A one-particle bond with moving nuclei: masses 9/2, 3 and 1 and charges 1/2, 1/2 and −1

In the 3D continuum (ħ = 1), three particles with masses 9/2, 3 and 1 and charges 1/2, 1/2 and −1 have
H = p₁²/9 + p₂²/6 + p₃²/2 + 1/(4r₁₂) − 1/(2r₁₃) − 1/(2r₂₃).
E is the bottom of the spectrum at zero total momentum.

Final and intermediate bounds are rounded outwards (lower ones down, upper ones up) unless uncertified, with their coefficients and those of P rounded in the safe direction. Gaps come from the printed bounds.

1. Trial states. Any state's mean energy bounds E from above. With R = r₁₂, take ψ² = Rⁿ exp(−r₁₃ − r₂₃ − (b − 1)R). Integrating out particle 3 leaves R the weight (3 + 3R + R²)Rⁿ⁺²e^(−bR), and a factor 1/r₁₃ replaces the bracket by 3 + 3R. Below, the integrals are in units of n!/bⁿ⁺¹. By parts, ψ = e^(−F) has ⟨pᵢ²⟩ = ⟨∇ᵢ²F⟩/2. With ⟨1/r₂₃⟩ = ⟨1/r₁₃⟩, that gives ⟨p₃²⟩ = ⟨1/r₁₃⟩ and ⟨p₁²⟩ = ⟨p₂²⟩ = ⟨2/r₁₃ + 2(b − 1)/R − n/R²⟩/4. The kinetic energy is T = (23/36)⟨1/r₁₃⟩ + (2(b − 1)⟨1/R⟩ − n⟨1/R²⟩)/14.4, and the net attraction is V = ⟨1/r₁₃⟩ − (1/4)⟨1/R⟩. The best dilation gives −V²/(4T). A scan up to n = 24 suggests the last of these:
n = 0, b = 1.3: the norm is 6/1.3² + 18/1.3³ + 24/1.3⁴ ≈ 20.1464, and ⟨1/r₁₃⟩ ≈ (6/1.3² + 18/1.3³)/20.1464 ≈ 0.58290 and ⟨1/R⟩ ≈ (3/1.3 + 6/1.3² + 6/1.3³)/20.1464 ≈ 0.42633.
So T ≤ 0.39018, V ≥ 0.47631 and E ≤ −0.47631²/(4·0.39018) ≤ −0.14536.
n = 1, b = 1.8: the norm is 18/1.8² + 72/1.8³ + 120/1.8⁴ ≈ 29.3324, and ⟨1/r₁₃⟩ ≈ (18/1.8² + 72/1.8³)/29.3324 ≈ 0.61029, ⟨1/R⟩ ≈ (6/1.8 + 18/1.8² + 24/1.8³)/29.3324 ≈ 0.44334 and ⟨1/R²⟩ ≈ (3 + 6/1.8 + 6/1.8²)/29.3324 ≈ 0.27905.
So T ≤ 0.41979, V ≥ 0.49945 and E ≤ −0.49945²/(4·0.41979) ≤ −0.14855.

2. Fixed nuclei, from below. Dropping p₁² and p₂² can only lower E (Brattsev and Epstein). With r₁ and r₂ for r₁₃ and r₂₃, in units of length 2, E is at least 1/4 times the least value of ε + 0.5/R, where ε is the lowest level of h = −∇²/2 − 1/r₁ − 1/r₂ with centres R apart. Put ξ = (r₁ + r₂)/R, η = (r₂ − r₁)/R, x = η² and ψ = (ξ + c)^σ·e^(−pξ)P(x), with σ = 2R/(2p) − 1. Then hψ/ψ + 2p²/R² = (GP/P − f)/(2r₁r₂), where y = 1/(ξ + c),
f = σ[2pc + σ + 1 − 2(p(c² − 1) + cσ)y + (σ − 1)(c² − 1)y²] and GP = (1 − x)(p²P − 2P′ − 4xP″) + 4xP′.
By Barta's inequality, P > 0 and GP ≥ P·max f prove that h is at least −2p²/R². P comes from the power series, and a polynomial is nonnegative on [0, 1] if its coefficients' running sums are.
R = 0.81, p = 0.715: σ = 1.62/1.43 − 1 ≈ 0.13287, and c = 0.93 gives f ≤ 0.3273 − 0.0071y + 0.0156y² ≤ 0.3279 for 0 < y ≤ 1/1.93. P = 1 + 0.09x has GP − 0.3279P = 0.003325 + 0.04527425x − 0.04601025x² ≥ 0. So R²ε ≥ −1.02245.
R = 1.4, p = 1.14: σ = 2.8/2.28 − 1 ≈ 0.22807, and c = 0.9 gives f ≤ 0.749 + 0.006y + 0.034y² ≤ 0.762 for 0 < y ≤ 1/1.9. P = 1 + 0.26x has GP − 0.762P = 0.0176 + 0.400176x − 0.337896x² ≥ 0. So R²ε ≥ −2.5992.
R = 2.8, p = 1.93: σ = 5.6/3.86 − 1 ≈ 0.45078, and c = 0.9 gives f ≤ 2.220 − 0.035y + 0.048y² ≤ 2.22 for 0 < y ≤ 1/1.9. P = 1 + 0.752x + 0.159x² has GP − 2.22P = 0.0009 + 0.0107848x + 0.6181543x² − 0.5922591x³ ≥ 0. So R²ε ≥ −7.4498.

3. Between those distances. R²ε is concave, since in units of R the operator R²h is linear in R. So it lies above its chords, and for U = ε + 0.5/R:
R ≤ 0.50: the united atom gives R²ε ≥ −2R², and U ≥ −1.
0.50 to 0.81: R²ε ≥ 0.343 − 1.686R, so U ≥ 0.343/R² − 1.186/R ≥ −1.026, with the minimum at R ≈ 0.578.
0.81 to 1.4: R²ε ≥ 1.142 − 2.673R, so U ≥ 1.142/R² − 2.173/R ≥ −1.034, with the minimum at R ≈ 1.05.
1.4 to 2.8: R²ε ≥ 2.251 − 3.465R, so U ≥ 2.251/R² − 2.965/R ≥ −0.977, with the minimum at R ≈ 1.52.
R ≥ 2.8: ε rises with R (Lieb and Simon), so U ≥ −7.4498/2.8² ≥ −0.951.
So E ≥ −(1/4)·1.034 = −0.2585.

Result: −0.2585 ≤ E ≤ −0.14855. The gap is 74.0% of the trial state's total binding, 0.14855. The continuum starts with the atom of particles 1 and 3, at −(9/11)·(1/2)²/2 = −9/88. So the system is bound by at least 0.04627, against 0.04308 from n = 0. The exact fixed-nucleus curve, which guided each R and p, would give −0.238 as the lower bound (uncertified).

Second case. Three particles with masses 9/2, 3 and 1 and charges 2/3, 2/3 and −1 have
H = p₁²/9 + p₂²/6 + p₃²/2 + 4/(9r₁₂) − 2/(3r₁₃) − 2/(3r₂₃).

1. Trial states. The kinetic energy is T = (23/36)⟨1/r₁₃⟩ + (2(b − 1)⟨1/R⟩ − n⟨1/R²⟩)/14.4, and the net attraction is V = (4/3)⟨1/r₁₃⟩ − (4/9)⟨1/R⟩. The best dilation gives −V²/(4T). A scan up to n = 24 suggests the last of these:
n = 0, b = 1.2: the norm is 6/1.2² + 18/1.2³ + 24/1.2⁴ ≈ 26.15741, and ⟨1/r₁₃⟩ ≈ (6/1.2² + 18/1.2³)/26.15741 ≈ 0.557522 and ⟨1/R⟩ ≈ (3/1.2 + 6/1.2² + 6/1.2³)/26.15741 ≈ 0.387611.
So T ≤ 0.36697, V ≥ 0.57109 and E ≤ −0.57109²/(4·0.36697) ≤ −0.22218.
n = 2, b = 2: the norm is 36/2² + 180/2³ + 360/2⁴ = 54, and ⟨1/r₁₃⟩ ≈ (36/2² + 180/2³)/54 ≈ 0.583333, ⟨1/R⟩ ≈ (9/2 + 36/2² + 60/2³)/54 ≈ 0.388889 and ⟨1/R²⟩ ≈ (3 + 9/2 + 12/2²)/54 ≈ 0.194444.
So T ≤ 0.39970, V ≥ 0.60493 and E ≤ −0.60493²/(4·0.39970) ≤ −0.22888.

2. Fixed nuclei, from below. With r₁ and r₂ for r₁₃ and r₂₃, in units of length 3/2, and since 2/3 > 0.666, E is at least 4/9 times the least value of ε + 0.666/R, where ε is the lowest level of h = −∇²/2 − 1/r₁ − 1/r₂ with centres R apart.
R = 0.99, p = 0.849: σ = 1.98/1.698 − 1 ≈ 0.16608, and c = 0.925 gives f ≤ 0.4546 − 0.0103y + 0.0200y² ≤ 0.4547 for 0 < y ≤ 1/1.925. P = 1 + 0.13x has GP − 0.4547P = 0.006101 + 0.09379213x − 0.09370413x² ≥ 0. So R²ε ≥ −1.441602.
R = 1.9, p = 1.43: σ = 3.8/2.86 − 1 ≈ 0.32867, and c = 0.9 gives f ≤ 1.283 − 0.015y + 0.042y² ≤ 1.287 for 0 < y ≤ 1/1.9. P = 1 + 0.378x + 0.042x² has GP − 1.287P = 0.0019 + 0.0055862x + 0.0988596x² − 0.0858858x³ ≥ 0. So R²ε ≥ −4.0898.
R = 3.9, p = 2.48: σ = 7.8/4.96 − 1 ≈ 0.57258, and c = 0.896 gives f ≤ 3.446 − 0.027y + 0.049y² ≤ 3.446 for 0 < y ≤ 1/1.896. P = 1 + 1.352x + 0.468x² + 0.077x³ has GP − 3.446P = 0.0004 + 0.0019488x + 0.0003184x² + 0.5638516x³ − 0.4735808x⁴ ≥ 0. So R²ε ≥ −12.3008.

3. Between those distances. R²ε is concave, since in units of R the operator R²h is linear in R. So it lies above its chords, and for U = ε + 0.666/R:
R ≤ 0.58: the united atom gives R²ε ≥ −2R², and U ≥ −0.852.
0.58 to 0.99: R²ε ≥ 0.415 − 1.876R, so U ≥ 0.415/R² − 1.21/R ≥ −0.882, with the minimum at R ≈ 0.686.
0.99 to 1.9: R²ε ≥ 1.440 − 2.911R, so U ≥ 1.440/R² − 2.245/R ≥ −0.876, with the minimum at R ≈ 1.28.
1.9 to 3.9: R²ε ≥ 3.711 − 4.106R, so U ≥ 3.711/R² − 3.44/R ≥ −0.798, with the minimum at R ≈ 2.16.
R ≥ 3.9: ε rises with R (Lieb and Simon), so U ≥ −12.3008/3.9² ≥ −0.809.
So E ≥ −(4/9)·0.882 = −0.392.

Result: −0.392 ≤ E ≤ −0.22888. The gap is 71.3% of the trial state's total binding, 0.22888. The continuum starts with the atom of particles 1 and 3, at −(9/11)·(2/3)²/2 = −2/11. So the system is bound by at least 0.04706, against 0.04036 from n = 0. The exact fixed-nucleus curve would give −0.360 as the lower bound (uncertified).